Casimir bounds for Mn₆Cr₄ as a polyhedron of 10 triangles and 3 quadrilaterals

Sites 1, 5, 6, 9 are Cr³⁺ (s = 3/2); sites 2, 3, 4, 7, 8, 10 are Mn²⁺ (s = 5/2). H = Σ J Sᵢ·Sⱼ over 21 bonds (model values, cm⁻¹):
J = 10 on 5–6
J = 4 on 1–2, 1–3, 1–4, 2–5, 3–5, 4–5, 6–7, 6–8, 6–10, 7–9, 8–9, 9–10
J = 3 on 2–3, 2–4, 3–4, 3–7, 4–10, 7–8, 7–10, 8–10
Bound E₀, the lowest of its 1.2×10⁷ energies, by splitting H into solvable pieces.

Bounds are rounded outwards (lower ones down, upper ones up). Gaps, the slack and its shares come from the printed numbers.

If H is a sum of pieces, E₀ is at least the sum of their lowest eigenvalues. S(A) sums the spins on the sites A, so S(A)² = Σ s(s+1) + 2Σ Sᵢ·Sⱼ. Two such spins of sizes a and b, coupled to c (written a ⊗ b → c), have S(A)·S(B) = [c(c+1) − a(a+1) − b(b+1)]/2. Images are under the 4 symmetries generated by (3 4)(7 10) and (1 9)(2 8)(3 7)(4 10)(5 6).

Minimizing each bond, E₀ ≥ −12×4×(3/2)×(5/2 + 1) − 8×3×(5/2)×(5/2 + 1) − 10×(3/2)×(3/2 + 1) = −499.5. That would need S₃·S(1,2,4,5,7) = −2×5.25 − 3×8.75 = −36.75, below its minimum −28.75.

A star is a site with some of its neighbours. A linear program shares the couplings among stars:
  1.5 S₃·S(1,2,4,7) ≥ −1.5×(5/2)×(9 + 1) = −37.5; likewise S₄·S(1,2,3,10), S₇·S(3,8,9,10) and S₁₀·S(4,7,8,9)
  4 S₅·S(2,3,4,6) ≥ −4×(3/2)×(9 + 1) = −60; likewise S₆·S(5,7,8,10)
  2.5 S₁·S(2,3,4) ≥ −2.5×(3/2)×(15/2 + 1) = −31.875; likewise S₉·S(7,8,10)
  1.5 S₂·S(1,3,4) ≥ −1.5×(5/2)×(13/2 + 1) = −28.125; likewise S₈·S(7,9,10)
  2 S₅·S₆ ≥ −2×(3/2)×(3/2 + 1) = −7.5
Pairs in several pieces get their full J: 2.5 + 1.5 = 4 on 1–2, 1–3; 2×1.5 = 3 on 2–3, 3–4, 3–7; 2×4 + 2 = 10 on 5–6 (and pairs equivalent by symmetry). So E₀ ≥ −4×37.5 − 2×60 − 2×31.875 − 2×28.125 − 7.5 = −397.5. No weights do better: ⟨Sᵢ·Sⱼ⟩ = −3.75 on 1–2, 2–5, 3–5, 4–5, 5–6, 6–7, 6–8, 6–10, 8–9; −4.5 on 1–3, 1–4, 7–9, 9–10; −7.5 on 2–3, 2–4, 7–8, 8–10; −6.75 on 3–4, 7–10; −6.25 on 3–7, 4–10 obeys all such inequalities at this energy. But it makes S(1,2,3,4)² = 30 + 2×(−3.75 − 2×4.5 − 2×7.5 − 6.75) = −39, below its minimum 0.

Adding triangles and tetrahedra:
  4 S₅·S(2,3,4,6) ≥ −4×(3/2)×(9 + 1) = −60; likewise S₆·S(5,7,8,10)
  S₁·S(2,3,4) ≥ −(3/2)×(15/2 + 1) = −12.75; likewise S₉·S(7,8,10)
  1.5 S(1,2,3,4)² ≥ 0; likewise S(7,8,9,10)²
  3 S₃·S₇ ≥ −3×(5/2)×(5/2 + 1) = −26.25; likewise S₄·S₁₀
  2 S₅·S₆ ≥ −2×(3/2)×(3/2 + 1) = −7.5
Pairs in several pieces get their full J: 3 + 1 = 4 on 1–2, 1–3; 2×4 + 2 = 10 on 5–6 (and pairs equivalent by symmetry). Subtract the squares' s(s+1) terms, 3×3.75 + 9×8.75 = 90. So E₀ ≥ −2×60 − 2×12.75 − 2×26.25 − 7.5 − 90 = −295.5. Bicliques such as S(1,5)·S(2,3,4) gain nothing.

S(A)², S(B)² and S(A)·S(B) commute, so mixed pieces are solvable too, bonded or not:
  (1/2) S₃·S(1,2,4,5,7) + (1/8) S(1,2,4,5,7)² is least at 5/2 ⊗ 9/2 → 2: (1/2)×(−55/4) + (1/8)×(99/4) = −121/32 [4 images]
  −(1/4) S₃·S(6,8,9,10) + (1/8) S(6,8,9,10)² is least at 5/2 ⊗ 2 → 9/2: −(1/4)×5 + (1/8)×6 = −1/2 [4 images]
  3 S₅·S(2,3,4,6) + (3/8) S(2,3,4,6)² is least at 3/2 ⊗ 6 → 9/2: 3×(−21/2) + (3/8)×42 = −63/4 [2 images]
  3 S₁·S(2,3,4) + (1/2) S(2,3,4)² is least at 3/2 ⊗ 9/2 → 3: 3×(−33/4) + (1/2)×(99/4) = −99/8 [2 images]
  −(3/4) S₅·S(7,8,10) + (1/8) S(7,8,10)² is least at 3/2 ⊗ 9/2 → 6: −(3/4)×(27/4) + (1/8)×(99/4) = −63/32 [2 images]
  −S₁·S₅ ≥ −(3/2)×(3/2) = −9/4; likewise S₆·S₉
  2 S₃·S₇ ≥ −2×(5/2)×(5/2 + 1) = −35/2; likewise S₄·S₁₀
  4 S₅·S₆ ≥ −4×(3/2)×(3/2 + 1) = −15
Pairs in several pieces get their full J: 3 + 4×1/4 = 4 on 1–2, 2–5; 3 + 1/2 + 2×1/4 = 4 on 1–3, 3–5; 4×1/4 − 1 = 0 on 1–5; 1/4 − 1/4 = 0 on 1–7, 2–7; 1 + 3/4 + 1/2 + 3×1/4 = 3 on 2–3; 3/4 − 3/4 = 0 on 2–6; 1 + 3/4 + 2×1/2 + 1/4 = 3 on 3–4; 3/4 + 1/4 − 1/4 − 3/4 = 0 on 3–6; 2 + 2×1/2 = 3 on 3–7; 2×1/4 − 2×1/4 = 0 on 3–10; 4 + 2×3 = 10 on 5–6 (and pairs equivalent by symmetry). Subtract the squares' s(s+1) terms, (17/2)×(35/4) + (11/4)×(15/4) = 1355/16. So E₀ ≥ −4×121/32 − 4×1/2 − 2×63/4 − 2×99/8 − 2×63/32 − 2×9/4 − 2×35/2 − 15 − 1355/16 = −433/2.

Any state's mean energy bounds E₀ from above. A collinear state with 2, 4, 6, 7, 9 down frustrates 1–3, 2–4, 3–5, 6–7, 7–9, 8–10 and gives −22.5 − 6×18.75 − 8×15 + 4×15 + 2×18.75 = −157.5. In a coupled state Sᵢ acts as gᵢS(A) (projection theorem), with g = 1 at first. Joining A to B adds the energy K times the product S(A)·S(B), where K = Σ J gᵢgⱼ over the bonds between them:
  Align S(3,10) to 5: g = 1/2.
  Align S(4,7) to 5: g = 1/2.
  S₈ with S₉, 5/2 ⊗ 3/2 → 1: product (2 − 8.75 − 3.75)/2 = −5.25, K = 4, energy −21; g scales by (8.75 − 5.25)/2 = 7/4 and −3/4.
  S₁ with S₂, 3/2 ⊗ 5/2 → 1: product (2 − 3.75 − 8.75)/2 = −5.25, K = 4, energy −21; g scales by (3.75 − 5.25)/2 = −3/4 and 7/4.
  S(1,2) with S₆, 1 ⊗ 3/2 → 5/2: product (8.75 − 2 − 3.75)/2 = 1.5, K = 0, energy 0; g scales by (2 + 1.5)/8.75 = 2/5 and 3/5.
  S₅ with S(8,9), 3/2 ⊗ 1 → 5/2: product (8.75 − 3.75 − 2)/2 = 1.5, K = 0, energy 0; g scales by (3.75 + 1.5)/8.75 = 3/5 and 2/5.
  S(1,2,6) with S(5,8,9), 5/2 ⊗ 5/2 → 0: product (0 − 8.75 − 8.75)/2 = −8.75, K = 2×4×(3/5)×(7/10) + 10×(3/5)×(3/5) = 6.96, energy −60.9.
  S(3,10) with S(4,7), 5 ⊗ 5 → 0: product (0 − 30 − 30)/2 = −30, K = 4×3×(1/2)×(1/2) = 3, energy −90.
So E₀ ≤ −2×21 − 60.9 − 90 = −192.9, with S = 0.

method | certified E₀ | relative gap to −202.33
21 bonds | ≥ −499.50 | 147%
+ 156 stars | ≥ −397.50 | 96.5%
+ 18 triangles and tetrahedra | ≥ −295.50 | 46%
+ 29 bicliques | ≥ −295.50 | 46%
19 pieces as above | ≥ −216.50 | 7.0%
best mixed pieces found (1 s) | ≥ −216.13 | 6.8%
SDP, ⟨O†O⟩ ≥ 0 for O linear in the spins (18 moments, <0.1 s) | ≥ −248.76 | 23%
SDP, O quadratic (336 moments, 0.3 s) | ≥ −205.82 | 1.7%
collinear | ≤ −157.50 | 22%
coupled | ≤ −192.90 | 4.7%
matrix-product state (80 multiplets kept, S = 0, 2 s) | ≤ −202.33 | 0

Uncertified ⟨Sᵢ·Sⱼ⟩, averaged over images, in the matrix-product state (coupled state in brackets): −3.28 (−5.25) on 1–2, −1.95 (0.00) on 1–3, −0.55 (0.00) on 2–3, −2.74 (−3.68) on 2–5, −1.98 (−7.50) on 3–4, −1.89 (0.00) on 3–5, −7.58 (−7.50) on 3–7, −2.87 (−3.15) on 5–6. The last split's slack, −202.33 + 216.5 = 14.17, divides among its pieces by how far their means in that state (from unrounded correlations) exceed their minima:
piece | mean | minimum | share with images
2 S₃·S₇ | −15.15 | −17.5 | 33%
4 S₅·S₆ | −11.5 | −15 | 25%
3 S₁·S(2,3,4) + 0.5 S(2,3,4)² | −11.54 | −12.375 | 12%
3 S₅·S(2,3,4,6) + 0.375 S(2,3,4,6)² | −15.03 | −15.75 | 10%
0.5 S₃·S(1,2,4,5,7) + 0.125 S(1,2,4,5,7)² | −3.53 | −121/32 | 7%
−0.25 S₃·S(6,8,9,10) + 0.125 S(6,8,9,10)² | −0.25 | −0.5 | 7%
−0.75 S₅·S(7,8,10) + 0.125 S(7,8,10)² | −1.68 | −63/32 | 4%
−S₁·S₅ | −2.12 | −2.25 | 2%